Two electrons on a sphere around a magnetic monopole, between two solvable couplings

Two electrons on a sphere that is pierced evenly by five flux quanta have H = ½(π₁² + π₂²) + V, with V = 5/r along the chord r, for unit radius. For a radius of 5 bohr the energy is E/25 hartree. The π are kinetic momenta, every Landau level is kept, and there is no Zeeman term. E is the lowest level with total angular momentum 0, whose states are spatially antisymmetric.

Bounds are rounded outwards (lower ones down, upper ones up), and λ's fraction of the way between the solvable couplings is rounded down. Relative errors come from the printed numbers.

Write the state as f(r) times the free state in the lowest Landau level. On f, H = 5/2 + K + V, and means ⟨…⟩ have the weight r¹¹ on [0, 2]. Here Krᵏ = ¼k(k + 12) rᵏ − k(k + 10) rᵏ⁻². With V = λ/r and ε = E − 5/2, f = Σcₖrᵏ needs k(k + 10)cₖ = λcₖ₋₁ + [¼(k − 2)(k + 10) − ε]cₖ₋₂, with c₀ = 1.

At λ = 0, f = 1 has ε = 0.

To end at degree 1 the series needs ε = 13/4, and then c₁ = (1/11)λ and c₂ = −13/96 + (1/264)λ². The largest zero of c₂, λ² = 143/4, λ ≈ 5.979130, gives the nodeless ground state f ≈ 1 + 0.5436r.

ε(λ) is concave, being a minimum of linear functions, and λ = 5 lies at least 0.83624 of the way from 0 to 5.979130, so ε ≥ 0.83624 × 13/4 ≥ 2.7177. The two exact states, used as trial states, give the tangents 5 × 0.545455 ≤ 2.72728 and 13/4 − 0.97913 × 0.541801 ≤ 2.71951, whose slopes are their means of 1/r.

At λ = 5 itself, take ε = 2.27, the best from a scan, and stop at degree 1, working with exact coefficients and rounding only for display:
f ≈ 1 + (5/11)r
(K + V − 2.27)f ≈ 0.002727 + 0.4455r.
Both are positive, so Barta gives ε ≥ 2.27.

⟨Krᵏ⟩ = 0 and ⟨r⟩ = 24/13 give ⟨r²⟩ = 24/7. So Barta's unrounded f has ⟨f²⟩ ≈ 3.3867, mean 2.27 + 0.4492888 and variance 0.000349. The second level is 7 at λ = 0, and it rises with λ, so Temple subtracts 0.000349/(7 − 2.7192888).

Against the estimate ε ≈ 2.71924190 from 14 powers:
method | ε | relative error
chord | ≥ 2.7177 | 0.057%
series of degree 1 | ≥ 2.27 | 17%
Temple | ≥ 2.719207 | 0.0013%
better tangent | ≤ 2.71951 | 0.0099%
mean of Barta's f | ≤ 2.719289 | 0.0017%
Hence 5.219207 ≤ E ≤ 5.219289.